A strict-correlation bound on the ground state of five electrons hopping on 11 sites of a honeycomb lattice

A finite lattice model has five spin-polarized electrons, at most one per site. Along two unit vectors at 60°, the sites are A (5,0), B (6,0), C (3,1), D (4,1), E (6,1), F (2,2), G (4,2), H (2,3), J (3,3), K (0,4), L (1,4):

        A B
     C D   E
    F   G
     H J
  K L

The Coulomb pair energy 120/r is rounded to w = 120, 69, 60, 45, 40, 35, 33, 30, 28, 26, 23, 23 at squared distances r² = 1, 3, 4, 7, 9, 12, 13, 16, 19, 21, 27, 28. A trap 12r² around G gives the rounded site energies v = A 36, B 48, C 36, D 12, E 36, F 48, G 0, H 36, J 12, K 144, L 84. With n_i counting the particles on site i, the Hamiltonian is Ĥ = T + Σ v_i n_i + W, where W is the total repulsion and T hops with amplitude −t = −30 along the bonds AB, AD, BE, CD, CF, DG, FH, GJ, HJ, HL, KL. E₀ is its lowest eigenvalue.

Bounds are rounded outwards (lower ones down, upper ones up). Gaps come from the printed numbers.

The pair energies are
    B  C   D   E   F   G   H   J  K   L
A 120 69 120  69  45  69  40  45 26  30
B     45  69 120  35  60  33  40 23  26
C        120  40 120  69  69  60 40  45
D             60  69 120  60  69 33  40
E                 33  69  35  45 23  28
F                     60 120  69 60  69
G                         69 120 35  45
H                            120 69 120
J                                45  69
K                                   120

Upper bounds. Without hopping, the best configuration (list of occupied sites) is ACEJL, with repulsion 69 + 69 + 45 + 30 + 40 + 60 + 45 + 45 + 28 + 69 = 500 and site energy 204, so E₀ ≤ 704. A trial vector from diagonalizing 462 states gives E₀ ≤ 571.64, with ⟨n⟩ = A 0.66, B 0.27, C 0.51, D 0.25, E 0.83, F 0.43, G 0.36, H 0.19, J 0.62, K 0.24, L 0.64. Gaps are relative to the 132.36 that hopping gains.

Lower bounds. For any potential u, Ĥ = (T + Σ (v_i + u_i) n_i) + (W − Σ u_i n_i). The first part describes free fermions, and is at least the sum of its lowest filled levels, which are rounded down here. The second is classical, and is at least its minimum over the 462 configurations.
1. Take u = 0. The filled levels sum to −47.53 − 18.31 − 3.20 + 3.37 + 31.14 = −34.53. The classical minimum is 460, at AEFJK. So E₀ ≥ 425.47 (gap 110%).
2. Take u = −v, which leaves bare hopping. The filled levels sum to −66.65 − 51.97 − 37.20 − 30.00 − 21.79 = −207.61. The classical minimum is 500 + 204 = 704, at ACEJL. So E₀ ≥ 496.39 (gap 57%).
3. Take the mean field of the trial occupations, Σ_{j≠i} w_ij ⟨n_j⟩, rounded and shifted: u = (50, 99, 76, 159, 0, 81, 125, 149, 66, 17, 13). The filled levels sum to 27.19 + 52.12 + 66.76 + 78.30 + 85.58 = 309.95. The classical minimum is 571 − 549 = 22, at BDGHK. So E₀ ≥ 331.95 (gap 181%).
4. Maximize over u, which is Kohn–Sham theory with the strictly correlated functional, and round: u = (91.5, 90.5, 94, 145.5, 85, 89.5, 134, 120, 112.5, 0, 43.5). The filled levels sum to 72.05 + 84.42 + 96.98 + 101.13 + 114.20 = 468.78. The classical minimum is 598 − 524.5 = 73.5, at ACEGH (tied with ACEJL, AEFGL, AEGHK, BCGHK, BDFJL and DEFJK). So E₀ ≥ 542.28 (gap 22%).

Before u is rounded, mixtures of the free ground states and of the classical minima share one density, A 0.50, B 0.39, C 0.51, D 0.34, E 0.61, F 0.46, G 0.42, H 0.30, J 0.58, K 0.28, L 0.60 (uncertified; rounding makes them total 4.99). The determinant of the filled levels is itself a trial state, with energy at most 584.6. The gap of 29.36 has two sources: the trial vector lies 7.59 above step 4's sum of levels and 21.77 above its classical minimum. Eight of the vector's likeliest configurations are
configuration | repulsion W | Σu | W − Σu above its minimum | probability
ACEJL | 500 | 426.5 | 0 | 0.119
AEFJL | 502 | 422 | 6.5 | 0.082
ACEGL | 533 | 448 | 11.5 | 0.060
AEFGL | 517 | 443.5 | 0 | 0.059
ACEJK | 462 | 383 | 5.5 | 0.042
DEFJL | 551 | 476 | 1.5 | 0.034
AEFJK | 460 | 378.5 | 8 | 0.033
CDEJL | 576 | 480.5 | 22 | 0.026

Changing the hopping, with u optimized anew and each gap relative to that hopping's gain:
t | E₀ ≥, with u = 0 | E₀ ≥, best u | E₀ ≤ | gap
2 | 554.4 | 701.94 | 702.85 | 79%
8 | 537.1 | 678.91 | 687.37 | 51%
20 | 481.6 | 607.77 | 629.72 | 30%
30 | 425.4 | 542.28 | 571.64 | 22%
80 | 110.8 | 204.06 | 245.03 | 8.9%
200 | −706.3 | −621.44 | −577.15 | 3.5%